Quenched free energy of a disordered directed polymer on three lanes

A directed path runs along three lanes, and at each step stays, with weight x, or moves to an adjacent lane. It then gains the weight u, v or w of the lane it is in. Steps are independently of type A with u = 2 or B with u = 6, equally likely, and x = 2, v = 1 and w = 1 throughout. Bound γ = lim ⟨ln Z⟩/N = −βf per step.

Bounds are rounded outwards (lower ones down, upper ones up), as are the least and greatest ratios below. Gaps come from the printed numbers.

The state is the lane. From the old state (row) to the new (column), the transfer matrices are A = [4 1 0; 2 2 1; 0 1 2] and B = [12 1 0; 6 2 1; 0 1 2].

By Jensen, averaging Z itself bounds γ from above: (1/2)A + (1/2)B = [8 1 0; 4 2 1; 0 1 2] has the characteristic polynomial λ³ − 12λ² + 31λ − 16 and top eigenvalue 8.6185, so γ ≤ 2.1540. Multiplying each type's matrix by some c > 0 only adds ⟨ln c⟩ to γ, but can improve this annealed bound (Morita). Annealing shifts the types' frequencies to 0.272 and 0.728, and c = (5, 2) counters that. It gives [44 7 0; 22 14 7; 0 7 14]/2, with eigenvalue 24.3178, and subtracting (1/2) ln 5 + (1/2) ln 2 leaves γ ≤ 2.0400. Such weights on runs of 2, 3 and 4 steps give 2.0395824, 2.0395790 and 2.0395785. From below, ln Z is convex in the entries' logarithms, so each entry may be replaced by its geometric mean: [6.9282 1 0; 3.4641 2 1; 0 1 2] has eigenvalue 7.5707, and γ ≥ 2.0242.

End the product of matrices with the column e = (4, 1, 1), which doesn't change γ. A step M after the k steps W multiplies Z by a weighted mean of the ratios of WMe's components to We's, whatever came earlier. So the mean logarithms of the least and greatest ratio bound γ.
k = 0: Ae = (17, 11, 3): 3 to 11; Be = (49, 27, 3): 3 to 27. So ln 3 ≤ γ ≤ (1/2) ln 11 + (1/2) ln 27, or 1.098 ≤ γ ≤ 2.847.
k = 1: AAe = (79, 59, 17): 79/17 to 17/3; ABe = (223, 155, 33): 11 to 155/11; BAe = (215, 127, 17): 215/49 to 17/3; BBe = (615, 351, 33): 11 to 13. So (1/4) ln(79/17) + (1/2) ln 11 + (1/4) ln(215/49) ≤ γ ≤ (1/2) ln(17/3) + (1/4) ln(155/11) + (1/4) ln 13, or 1.952 ≤ γ ≤ 2.170.
k = 2: AAAe = (375, 293, 93): 375/79 to 93/17; AABe = (1047, 789, 221): 13 to 789/59; ABAe = (987, 701, 161): 987/223 to 161/33; ABBe = (2811, 1965, 417): 12.605 to 393/31; BAAe = (1007, 609, 93): 4.683 to 93/17; BABe = (2831, 1681, 221): 13 to 13.237; BBAe = (2707, 1561, 161): 4.401 to 161/33; BBBe = (7731, 4425, 417): 12.570 to 139/11. The unrounded ratios give 2.033 ≤ γ ≤ 2.103.
k = 3: AAAAe = (1793, 1429, 479): 4.781 to 479/93; AAABe = (4977, 3893, 1231): 1231/93 to 13.287; AABAe = (4649, 3537, 1023): 4.440 to 4.629; AABBe = (13209, 9969, 2799): 12.616 to 12.666; ABAAe = (4637, 3325, 795): 4.698 to 795/161; ABABe = (13005, 9245, 2123): 13.176 to 13.189; ABBAe = (12389, 8697, 1883): 4.407 to 4.516; ABBBe = (35349, 24729, 5259): 12.575 to 12.612; BAAAe = (4793, 2929, 479): 4.759 to 479/93; BAABe = (13353, 8081, 1231): 1231/93 to 13.270; BABAe = (12545, 7485, 1023): 4.431 to 4.629; BABBe = (35697, 21213, 2799): 12.609 to 12.666; BBAAe = (12693, 7353, 795): 4.688 to 795/161; BBABe = (35653, 20569, 2123): 13.170 to 13.187; BBBAe = (34045, 19525, 1883): 4.403 to 4.516; BBBBe = (97197, 55653, 5259): 12.572 to 12.612. The unrounded ratios give 2.038 ≤ γ ≤ 2.065.

Gaps are relative to the plain annealed bound's excess over the last row's midpoint, 0.114.
k | sequences | γ ≥ | γ ≤ | gap | time
3 | 16 | 2.038 | 2.065 | 24% | <0.01 s
4 | 32 | 2.0392 | 2.0490 | 8.6% | <0.01 s
5 | 64 | 2.0394 | 2.0432 | 3.3% | <0.01 s
6 | 128 | 2.0395 | 2.0410 | 1.3% | <0.01 s
7 | 256 | 2.03956 | 2.04009 | 0.46% | <0.01 s
8 | 512 | 2.03957 | 2.03977 | 0.18% | <0.01 s
10 | 2,048 | 2.039577 | 2.039606 | 0.025% | 0.02 s
12 | 8,192 | 2.0395781 | 2.0395823 | 0.0037% | 0.06 s
14 | 32,768 | 2.03957828 | 2.03957887 | 0.00052% | 0.2 s

The periodic chain AB = [54 6 1; 36 7 4; 6 4 5] grows at 2.0340 per step, below γ. Long pure stretches, with eigenvalues 4.8136 and 12.5726, give 2.0515, above γ.